The Hartree–Fock weight in azete, from energy moments

Azete, C₃H₃N, is the planar ring N–CH–CH–CH, numbered 1 to 4 in that order. The ring atoms lie on a circle in the yz plane, with z pointing from its centre to N1 and numbers increasing from +z towards +y, and outside bonds are radial. It has N1–C2 = 1.28, C2–C3 = 1.55, C3–C4 = 1.34, C4–N1 = 1.55 and C–H = 1.09 Å. Ĥ is the Coulomb Hamiltonian of 4 π electrons (24 more are frozen) in 4 orbitals: π₁² π₂² of Hartree–Fock (RHF) in cc-pVDZ, and the 2 virtual π combinations closest to the STO-3G space. Its rounded integrals define a finite-basis problem, not the continuum one. Energies are in mEh, with totals counted from E(RHF) = −169.648 Eh. The Fock levels are π₁ −521 (34% on N1), π₂ −316 (34% on C3), π₃ 171 (32% on C2) and π₄ 360 (28% on C3). Percentages are uncertified weights of orbitals on atoms and, below, of vectors in excitations i → a of the RHF determinant (only the largest are listed).

ψ is the lowest of 20 ¹A′ states (in Cs), with energy E₀. Bound w = |⟨Φ|ψ⟩|², for the RHF determinant Φ, from its Lanczos coefficients a_k (diagonal) and b_k, which encode its energy moments, and a sharp floor under the second level. Bounds are rounded outwards. Widths are taken from the printed bounds; other table entries, intermediate steps and diagnostics use unrounded values.

As exceptions, (V/D)², the share of the variance and the share of the slack come from the printed numbers.

The second ¹A′ level (64% π₂ → π₃), rounded down, is β = 205. A verified Cholesky factorization of Ĥ − β plus a rank-one term proves that only ψ lies below it (this step needs the whole matrix, and is not timed below). So w is Φ's whole weight below 205. These are the heaviest excitations in ψ, each with the norm V and mean energy D of its part of ĤΦ, and the first-order weight (V/D)² (all uncertified):
excitation | coupling V | energy D | (V/D)² | weight in ψ
π₁ π₂ → π₃ π₄ | 151 | 1015 | 0.022 | 0.037
π₂² → π₃² | 60 | 383 | 0.025 | 0.027
π₁² → π₃² | 90 | 810 | 0.012 | 0.0097
π₂² → π₄² | 92 | 795 | 0.013 | 0.0094
π₁² → π₄² | 60 | 1148 | 0.0027 | 0.0036

Their V² make up 97% of the variance, b₁² = 218.67². With a₁ = 0, Cantelli's inequality gives w ≥ 205²/(205² + 218.67²) ≈ 0.467. Next, a₂ = 772.34, so the Ritz values are 386.17 ∓ √(386.17² + 218.67²) = −57.61 and 829.95. As E₀ is below the first, averaging (Ĥ − 829.95)² in Φ gives w ≤ (218.67² + 829.95²)/887.56² ≈ 0.936 (Gauss). For the other side, the pivots of the Lanczos matrix minus β start from d₁ = −205, with d₂ = 772.34 − 205 + 218.67²/205 = 800.6. Closing the chain with a* = β + b₂²/d₂ = 205 + 302.74²/800.6 = 319.5 makes β an eigenvalue, with the levels −77.3, 205 and 964.1 (Gauss–Radau) and the lowest eigenvector (1, −0.3535, 0.2697). No spectrum with these moments has less weight below β (Chebyshev–Markov–Stieltjes), so w ≥ 1/(1 + 0.3535² + 0.2697²) ≈ 0.834.

Repeating this for 6 steps (0.1 ms to find a_k and b_k), the lowest levels also enclose E₀ (Lehmann, Ritz). The last column uses the uncertified w = 0.90568:
k | a_k | b_k | d_k | a* | E₀ ≥ | E₀ ≤ | w ≥ | w ≤ | width/(1 − w)
1 | 0 | 219 | −205 | −28 | −233.3 | 0 | 0.467 | 1 | 5.7
2 | 772 | 303 | 801 | 319 | −77.3 | −57.6 | 0.834 | 0.936 | 1.1
3 | 1073 | 430 | 753 | 450 | −66.3 | −63.3 | 0.896 | 0.918 | 0.23
4 | 837 | 317 | 387 | 464 | −65.21 | −64.72 | 0.9052 | 0.9100 | 0.051
5 | 549 | 232 | 85 | 840 | −65.180 | −65.122 | 0.90554 | 0.90630 | 0.0081
6 | 1103 | 252 | 262 | 447 | −65.1715 | −65.1657 | 0.905656 | 0.905748 | 0.00098

At k = 3, 44% of the slack is in the lower bound, whose spectrum puts 0.037 at 205. The true second level has 0.014, and the heaviest excited levels have 0.014 at 206 (64% π₂ → π₃), 0.021 at 547 (32% π₁ π₂ → π₃²) and 0.023 at 891 (51% π₁ π₂ → π₃ π₄), uncertified. Lowering β to 70 or −11 would leave w ≥ 0.854 or 0.656. Knowing E₀ = −65.17 would give Eckart's w ≥ 205/270.17 ≈ 0.758, and Gordon's w ≤ 1/(1 + (65.17/218.67)²) ≈ 0.919, and then [0.894, 0.910] at k = 2, [0.9043, 0.9067] at k = 3 and [0.90561, 0.90574] at k = 4.